An angle-dependent inverse-square term in three dimensions

(a) In polar coordinates in three dimensions, let K = −∇² − 4/r + V(θ)/r² with V = 1 + cos θ − 2 cos³θ (ħ²/2m = 1). Decide whether K is bounded below, and if so enclose its lowest energy E₀.
(b) As in (a), with V = 1 + 2 cos θ − 2 cos³θ.
(c) As in (a), with V = 1 + 4 cos θ − 2 cos³θ.

Bounds are rounded outwards (lower ones down, upper ones up). Gaps and percentages come from the rounded numbers as printed.

(a) Let Λ be the lowest level of the angular operator H = L² + V. The radial problem has Λ/r², so by Hardy's inequality K is bounded below if Λ > −1/4, and not if Λ < −1/4. The ground state of H has no node, so work among functions of θ alone. The angular Laplacian is Δψ = ψ″ + ψ′ cot θ, with weight sin θ. With c = cos θ ∈ [−1, 1], V = −2c³ + c + 1.

For real W(θ), integrating ‖ψ′ + Wψ‖² by parts gives H = A†A + U, with A = d/dθ + W and U = V + div W − W², where div W = W′ + W cot θ. As A†A ≥ 0, Λ ≥ inf U, and a number lies under U if the difference can be written with no negative term. With W = (bc² + ac) sin θ, U = b²c⁶ + 2abc⁵ + (a² − b²)c⁴ + (−2ab + 4b − 2)c³ + (3a − a²)c² + (1 − 2b)c + 1 − a, and inf U is largest near a = 0.0232 and b = 0.496. For W = (c²/2 + c/40) sin θ,
  div W = 2c³ + 3c²/40 − c − 1/40 and W² = −c⁶/4 − c⁵/40 + 399c⁴/1600 + c³/40 + c²/1600
  U = c⁶/4 + c⁵/40 − 399c⁴/1600 − c³/40 + 119c²/1600 + 39/40
  U − 39/40 = c²(c − 7/10)²[(1/4)(c + 3/4)² + 113/11200] + (27/11200)c²(c + 7/15)² ≥ 0
so Λ ≥ 39/40 = 0.975.

Take ψ = 1 + c/6, so that ψ′ = −(1/6) sin θ. Averaging over the normalized measure, ⟨cⁿ⁺²⟩/⟨cⁿ⟩ = (n + 1)/(n + 3) and odd moments vanish, so ⟨c²⟩ = 1/3 and ⟨c⁴⟩ = 1/5. Then
  norm = ⟨c²/36 + c/3 + 1⟩ = 1/108 + 1 = 109/108
  kinetic = ⟨−c²/36 + 1/36⟩ = −1/108 + 1/36 = 1/54
  potential = ⟨−c⁵/18 − 2c⁴/3 − 71c³/36 + 13c²/36 + 4c/3 + 1⟩ = −2/15 + 13/108 + 1 = 533/540
and Λ ≤ (1/54 + 533/540)/(109/108) = 543/545 < 0.9964.

So K is bounded below. Its Friedrichs extension has E₀ = −16/(1 + 2√(Λ + 1/4))², which increases with Λ: E₀ ≥ −16/(1 + 2√(49/40))² > −1.5494 and E₀ ≤ −16/(1 + 2√(2717/2180))² < −1.5309.

So −1.5494 ≤ E₀ ≤ −1.5309, a gap of 1.2% of the binding energy. Numerically (uncertified) E₀ ≈ −1.54012. On the same scale the lower bound misses it by 0.60%, and the upper by 0.60%.

(b) With c = cos θ ∈ [−1, 1], V = −2c³ + 2c + 1.

With W = (bc² + a) sin θ, U = b²c⁶ + (2ab − b²)c⁴ + (4b − 2)c³ + (a² − 2ab)c² + (2a − 2b + 2)c + 1 − a², and inf U is largest near a = −0.405 and b = 0.496. For W = (12c²/25 − 2/5) sin θ,
  div W = 48c³/25 − 44c/25 and W² = −144c⁶/625 + 384c⁴/625 − 68c²/125 + 4/25
  U = 144c⁶/625 − 384c⁴/625 − 2c³/25 + 68c²/125 + 6c/25 + 21/25
  U − 4/5 = (c + 1/4)²[(c + 1)[(c + 1)[(1 − c)(216/625 − 144c/625) + 3/625] + 11/125] + 349/10000] + (1667/160000 − 199c/20000) ≥ 0
so Λ ≥ 4/5 = 0.8.

Take ψ = 1 − c/3, so that ψ′ = (1/3) sin θ. Averaging over the normalized measure, ⟨cⁿ⁺²⟩/⟨cⁿ⟩ = (n + 1)/(n + 3) and odd moments vanish, so ⟨c²⟩ = 1/3 and ⟨c⁴⟩ = 1/5. Then
  norm = ⟨c²/9 − 2c/3 + 1⟩ = 1/27 + 1 = 28/27
  kinetic = ⟨−c²/9 + 1/9⟩ = −1/27 + 1/9 = 2/27
  potential = ⟨−2c⁵/9 + 4c⁴/3 − 16c³/9 − 11c²/9 + 4c/3 + 1⟩ = 4/15 − 11/27 + 1 = 116/135
and Λ ≤ (2/27 + 116/135)/(28/27) = 9/10 = 0.9.

So K is bounded below. Its Friedrichs extension has E₀ = −16/(1 + 2√(Λ + 1/4))², which increases with Λ: E₀ ≥ −16/(1 + 2√(21/20))² > −1.7207 and E₀ ≤ −16/(1 + 2√(23/20))² < −1.6178.

So −1.7207 ≤ E₀ ≤ −1.6178, a gap of 6.3% of the binding energy. Numerically (uncertified) E₀ ≈ −1.62658. On the same scale the lower bound misses it by 5.8%, and the upper by 0.54%.

(c) With c = cos θ ∈ [−1, 1], V = −2c³ + 4c + 1.

With W = (bc² + a) sin θ, U = b²c⁶ + (2ab − b²)c⁴ + (4b − 2)c³ + (a² − 2ab)c² + (2a − 2b + 4)c + 1 − a², and inf U is largest near a = −0.942 and b = 0.484. For W = (c²/2 − 19/20) sin θ,
  div W = 2c³ − 29c/10 and W² = −c⁶/4 + 6c⁴/5 − 741c²/400 + 361/400
  U = c⁶/4 − 6c⁴/5 + 741c²/400 + 11c/10 + 39/400
  U + 1/10 = (c + 1)[(c + 1/3)²[(1 − c)[(c + 1)(5/12 − c/4) + 9/20] + 161/270] + (161c/32400 + 3397/97200)] ≥ 0
so Λ ≥ −1/10 = −0.1.

Take ψ = 1 − 6c/5 + 2c²/5, so that ψ′ = (6/5 − 4c/5) sin θ. Averaging over the normalized measure, ⟨cⁿ⁺²⟩/⟨cⁿ⟩ = (n + 1)/(n + 3) and odd moments vanish, so ⟨c²⟩ = 1/3, ⟨c⁴⟩ = 1/5 and ⟨c⁶⟩ = 1/7. Then
  norm = ⟨4c⁴/25 − 24c³/25 + 56c²/25 − 12c/5 + 1⟩ = 4/125 + 56/75 + 1 = 667/375
  kinetic = ⟨−16c⁴/25 + 48c³/25 − 4c²/5 − 48c/25 + 36/25⟩ = −16/125 − 4/15 + 36/25 = 392/375
  potential = ⟨−8c⁷/25 + 48c⁶/25 − 96c⁵/25 + 28c⁴/25 + 6c³ − 184c²/25 + 8c/5 + 1⟩ = 48/175 + 28/125 − 184/75 + 1 = −2507/2625
and Λ ≤ (392/375 − 2507/2625)/(667/375) = 237/4669 < 0.051.

So K is bounded below. Its Friedrichs extension has E₀ = −16/(1 + 2√(Λ + 1/4))², which increases with Λ: E₀ ≥ −16/(1 + 2√(3/20))² = −16/(1 + √15/5)² > −5.081 and E₀ ≤ −16/(1 + 2√(5617/18676))² < −3.639.

So −5.081 ≤ E₀ ≤ −3.639, a gap of 39% of the binding energy. Numerically (uncertified) E₀ ≈ −3.6649. On the same scale the lower bound misses it by 39%, and the upper by 0.71%.